Hydrogen in a three-quarter ball: hypervirial bounds

In atomic units, H = −½∇² − 1/r acts in the 3D continuum region r < 8, 0 < φ < 3π/2, with ψ = 0 at r = 8 and ψ = 0 on the flat part of the boundary. The wave function is regular at r = 0. Use moments of the density to locate E, the second level with the angular factor (sin θ)^(2/3) sin(2φ/3), and its force on the wall at r = R = 8, meaning −∂E/∂R at fixed potential. Levels are counted within that sector.

Bounds, including intermediate ones, are rounded outwards (lower ones down, upper ones up). Gaps come from the printed numbers.

With r = 8x and e = 128E, u = r × (radial function) obeys −u″ + Qu = eu, where Q = (10/9)/x² − 16/x. Let ∫u² dx = 1 and w = u′(1)². For g(0) = 0, the commutator with g∂ + ∂g gives ⟨Dg⟩ = g(1)w, where Dg = ½g‴ + 2(e − Q)g′ − Q′g. So
  g = x: w = 2e + 16⟨1/x⟩
  g = x²: w = 4e⟨x⟩ − (20/9)⟨1/x⟩ + 48
  g = x³: w = 6e⟨x²⟩ − 13/9 + 80⟨x⟩
  g = x⁴: w = 8e⟨x³⟩ + (16/3)⟨x⟩ + 112⟨x²⟩
  g = x⁵: w = 10e⟨x⁴⟩ + (190/9)⟨x²⟩ + 144⟨x³⟩
  g = x⁶: w = 12e⟨x⁵⟩ + (440/9)⟨x³⟩ + 176⟨x⁴⟩
  g = x⁷: w = 14e⟨x⁶⟩ + (275/3)⟨x⁴⟩ + 208⟨x⁵⟩
  g = x⁸: w = 16e⟨x⁷⟩ + (1372/9)⟨x⁵⟩ + 240⟨x⁶⟩
If Dg > 0 inside and g(1) ≤ 0, the two sides have opposite signs, so no level has that e. Dg is linear in e, so checking two energies excludes all between. The windows below are placed knowing the levels, from local-energy bounds.

g = 2x − 53x² + 315x³ − 767x⁴ + 921x⁵ − 549x⁶ + 131x⁷ has g(1) = 0 and
  x·Dg = e(4x − 212x² + 1890x³ − 6136x⁴ + 9210x⁵ − 6588x⁶ + 1834x⁷) + 1348/9 − 2999x + (63328/3)x² − (199382/3)x³ + 105784x⁴ − (253847/3)x⁵ + 27248x⁶.
At e = −13 that is 1348/9 − 3051x + (71596/3)x² − (273092/3)x³ + 185552x⁴ − (613037/3)x⁵ + 112892x⁶ − 23842x⁷, which stays above 0.43 on 0 < x < 1, coming closest near x = 0.48.
At e = −10 that is 1348/9 − 3039x + (69688/3)x² − (256082/3)x³ + 167144x⁴ − (530147/3)x⁵ + 93128x⁶ − 18340x⁷, which stays above 0.68 on 0 < x < 1, coming closest near x = 0.15.
This excludes −13 ≤ e ≤ −10.

g = x + 6x² − 227x³ + 1224x⁴ − 2776x⁵ + 3156x⁶ − 1790x⁷ + 406x⁸ has g(1) = 0 and
  x·Dg = e(2x + 24x² − 1362x³ + 9792x⁴ − 27760x⁵ + 37872x⁶ − 25060x⁷ + 6496x⁸) + 8/3 + (5543/9)x − 11632x² + (706352/9)x³ − (736352/3)x⁴ + (1174118/3)x⁵ − (2793848/9)x⁶ + 97440x⁷.
At e = −4 that is 8/3 + (5471/9)x − 11728x² + (755384/9)x³ − (853856/3)x⁴ + (1507238/3)x⁵ − (4157240/9)x⁶ + 197680x⁷ − 25984x⁸, which stays above 0.43 on 0 < x < 1, coming closest near x = 0.56.
At e = −2 that is 8/3 + (5507/9)x − 11680x² + (730868/9)x³ − (795104/3)x⁴ + (1340678/3)x⁵ − (3475544/9)x⁶ + 147560x⁷ − 12992x⁸, which stays above 1.2 on 0 < x < 1, coming closest near x = 0.16.
This excludes −4 ≤ e ≤ −2.

Local-energy bounds show that the second level is the only one between e = −2 and 35, with the next Δ ≈ 51.0 higher. For each degree of g, linear programs extend chains of excluded windows inwards from those two values until the steps become small, each aimed part of the way to the known level and checked exactly. On what is left, any g with g(1) = 1 puts w between the extremes of Dg.
degree | new windows | e ≥ | e ≤ | gap/Δ | w ≥ | w ≤ | seconds
4 | 0 | −2 | 35 | 0.73 | – | – | 0.06
6 | 0 | −2 | 35 | 0.73 | – | – | 0.08
8 | 2 | 2 | 35 | 0.65 | – | – | 0.1
10 | 9 | 4.7 | 12.2 | 0.15 | 52 | 69 | 0.4
12 | 20 | 9.933 | 9.999 | 0.0013 | 63.58 | 63.73 | 0.8
14 | 19 | 9.97174 | 9.97258 | 1.6e-5 | 63.6694 | 63.6713 | 1
The best of these give 0.0779042 ≤ E ≤ 0.0779108, and the force w/(2R³) = w/1024 lies between 0.0621771 and 0.0621791.

The eigenfunction has e ≈ 9.97, ⟨1/x⟩ ≈ 2.733, ⟨x⟩ ≈ 0.5451 and ⟨x²⟩ ≈ 0.3594 (uncertified), so the first relation reads w ≈ 19.94 + 43.73 ≈ 63.7.